Is there a complete gap above band 4 of a tetragonal lattice with space group P4₂/n?

An atom in the infinite continuum has H = −∇² + V with

V = −4 cos x cos y cos z + 1.5 [sin(2x + y) sin z + sin(x − 2y) sin z].

The coordinates are the phases bᵢ·r of the cell's reciprocal basis, so ∇² = ∂x² + ∂y² + 0.75∂z², with energies in units of ħ²b₁²/2m. Reciprocal vectors G = (h, j, l) have integer entries, and |G|² = h² + j² + 0.75l². Bound Δ = min E₅(k) − max E₄(k), over the whole Brillouin zone of the primitive cell.

Bounds are rounded outwards (lower ones down, upper ones up), and squared distances are rounded up. Percentages and bounds on Δ come from the printed numbers, unless marked “before rounding” or “by slope”.

Term by term V ≥ −(4×1 + 1.5×2) = −7, and subdividing the cell proves V ≥ v = −4.12. Treated as separate oscillators (uncertified), the wells give no gap above band 4, to the digits shown.

well at (in units of π) | per primitive cell | V | curvatures κ | quanta √(2κ) | lowest level
(0.06, 1.17, 0.81) | 8 | −4.11 | 0.994, 6.19, 7.97 | 1.41, 3.52, 3.99 | 0.35
(1/2, 1/2, 1/2) | 2 | −3.00 | 2.25, 7.50, 7.50 | 2.12, 3.87, 3.87 | 1.93

Symmetry and time reversal leave 1/8 of the zone, a polyhedron with corners Γ = (0, 0, 0), Z = (0, 0, 1/2), M = (1/2, 1/2, 0), M′ = (1/2, −1/2, 0), A = (1/2, 1/2, 1/2) and A′ = (1/2, −1/2, 1/2), where |k|² ≤ 11/16. Plane waves up to a cutoff give upper bounds. On the rest H(k) ≥ d(G) = (|G| − |k|max)² − 4.12. If every d exceeds 0.5, subtracting Σ V|G⟩⟨G|V/(d − 0.5) over them (Schur) gives a lower matrix, whose levels below 0.5 are lower bounds at every k. Where a coarse search puts the edges, the two matrices give:

G² up to | waves | least d | E₄ at Z | E₅ at Γ
3 | 29 | (√4 − 0.829)² − 4.12 ≈ −2.7 | ≤ −0.076, no lower bound | ≤ 0.751, no lower bound
5.75 | 81 | (√6.75 − 0.829)² − 4.12 ≈ −1.0 | ≤ −0.454, no lower bound | ≤ 0.225, no lower bound
9.75 | 147 | (√10 − 0.829)² − 4.12 ≈ 1.3 | [−0.812, −0.538] | [−0.033, 0.169]
14.75 | 277 | (√15.75 − 0.829)² − 4.12 ≈ 5.7 | [−0.587, −0.575] | [0.1351, 0.1451]
20 | 455 | (√20.75 − 0.829)² − 4.12 ≈ 9.8 | [−0.5808, −0.5791] | [0.1393, 0.1426]

With 455 waves, the symmetry points and corners show that Δ ≤ 0.143 + 0.581 = 0.724:

k | levels for V = 0 | lower bands, roughly | E₄ | E₅
Γ | 0, 3/4 (×2), 1 (×4) | −0.91, −0.62, −0.58 | [−0.582, −0.580] | [0.139, 0.143]
Z | 3/16 (×2), 19/16 (×8) | −0.79, −0.79, −0.58 | [−0.581, −0.579] | [0.378, 0.382]
X = (1/2, 0, 0) | 1/4 (×2), 1 (×4) | −0.77, −0.77, −0.60 | [−0.599, −0.596] | [0.327, 0.331]
R = (1/2, 0, 1/2) | 7/16 (×4), 23/16 (×8) | −0.70, −0.70, −0.68 | [−0.684, −0.681] | [0.391, 0.395]
M | 1/2 (×4), 5/4 (×8) | −0.69, −0.69, −0.68 | [−0.686, −0.683] | [0.383, 0.388]
A | 11/16 (×8) | −0.70, −0.68, −0.68 | [−0.657, −0.654] | [0.296, 0.300]

In between, use that H(k) − |k|² is affine in k. Cut the domain into eight cells and freeze the four lowest states of each centre. Their top Ritz value is at least E₄ and convex in k, so the corners prove E₄ ≤ −0.320:

corners (worst 6 cells) | top Ritz value there
Γ, M, M′, (1/2, 0, 1/4) | −0.371, −0.321, −0.320, −0.562
Γ, Z, A, A′ | −0.358, −0.455, −0.322, −0.321
Γ, M, A, (1/2, 0, 1/4) | −0.335, −0.506, −0.485, −0.490
Γ, (1/2, 0, 1/4), M′, A′ | −0.336, −0.489, −0.506, −0.485
Γ, (1/2, 0, 1/4), (1/2, 0, 1/2), (1/4, −1/4, 1/4) | −0.389, −0.579, −0.553, −0.568
Γ, (1/2, 0, 1/4), (1/4, 1/4, 1/4), (1/2, 0, 1/2) | −0.390, −0.579, −0.569, −0.553

For E₅, cut the domain afresh, and in each cell add to the lower matrix a large multiple of the projector on the centre's four lowest states. That has rank four, so the least eigenvalue μ is still at most E₅. For any point c, μ − |k − c|² is concave in k, so its least value at the corners bounds the whole cell. With rounded entries this gives E₅ ≥ −0.104:

corners (worst 6 cells) | μ there | c | squared distance to c | least difference
Γ, Z, (1/2, 0, 1/2), A′ | 0.006, 0.324, 0.344, 0.144 | (0.2, −0.2, 0.2) | 0.110, 0.148, 0.198, 0.248 | −0.104
Γ, (1/2, 0, 1/4), A, (1/2, 0, 1/2) | 0.036, 0.338, 0.153, 0.328 | (0.21, 0.21, 0.21) | 0.122, 0.130, 0.232, 0.192 | −0.086
Γ, (1/2, 0, 1/4), (1/2, 0, 1/2), A′ | 0.037, 0.341, 0.357, 0.157 | (0.21, −0.21, 0.21) | 0.122, 0.130, 0.192, 0.232 | −0.085
Γ, (1/2, 0, 1/4), M′, A′ | 0.088, 0.323, 0.316, 0.152 | (0.23, −0.23, 0.23) | 0.146, 0.127, 0.186, 0.201 | −0.058
Γ, M, A, (1/2, 0, 1/4) | 0.088, 0.306, 0.150, 0.320 | (0.23, 0.23, 0.23) | 0.146, 0.186, 0.201, 0.127 | −0.058
Γ, M, M′, (1/2, 0, 1/4) | 0.123, 0.243, 0.282, 0.303 | (0.36, 0.02, 0) | 0.130, 0.250, 0.290, 0.067 | −0.008

Conversely, E₄ ≥ −0.5808 at Z and E₅ ≤ 0.1426 at Γ, so Δ ≤ 0.7234. The slack is the distance to that, as a share of its size. Now bisect the worst cell repeatedly, each half keeping its parent's bound if that is better. Here the corner values and distances aren't rounded. For comparison, the last column uses only that √(E + 4.12) has slope at most 1 in k, with at least as many cells.

cells | max E₄ ≤ | min E₅ ≥ | Δ ≥ | slack | time | Δ ≥, by slope
3 + 3 | −0.085 | −0.187 | −0.102 | 114% | 0.7 s | −4.436
8 + 8 | −0.320 | −0.103 | 0.217 | 70% | 2.5 s | −2.893
40 + 40 | −0.493 | 0.117 | 0.610 | 16% | 14 s | −1.351
200 + 200 | −0.562 | 0.139 | 0.701 | 3.1% | 64 s | −0.411
800 + 200 | −0.5773 | 0.1393 | 0.7166 | 0.94% | 100 s | 0.060

So 0.7166 ≤ Δ ≤ 0.7234, and the gap is complete. Before rounding, the cutoff's uncertainty in the two levels behind the upper bound makes up 72% of this interval. Discarding the cells whose bounds rule them out puts the minimum within 0.14 of Γ, up to symmetry.

The same proof at other depths gives:

V scaled by | max E₄ | min E₅ | Δ
0.25 | [0.871, 0.890] | [0.723, 0.732] | [−0.167, −0.139]
0.5 | [0.453, 0.472] | [0.603, 0.604] | [0.131, 0.151]
0.75 | [−0.040, −0.018] | [0.410, 0.415] | [0.428, 0.455]
1 | [−0.5808, −0.5773] | [0.1393, 0.1426] | [0.7166, 0.7234]

The gap opens between 0.25 and 0.5 times this depth.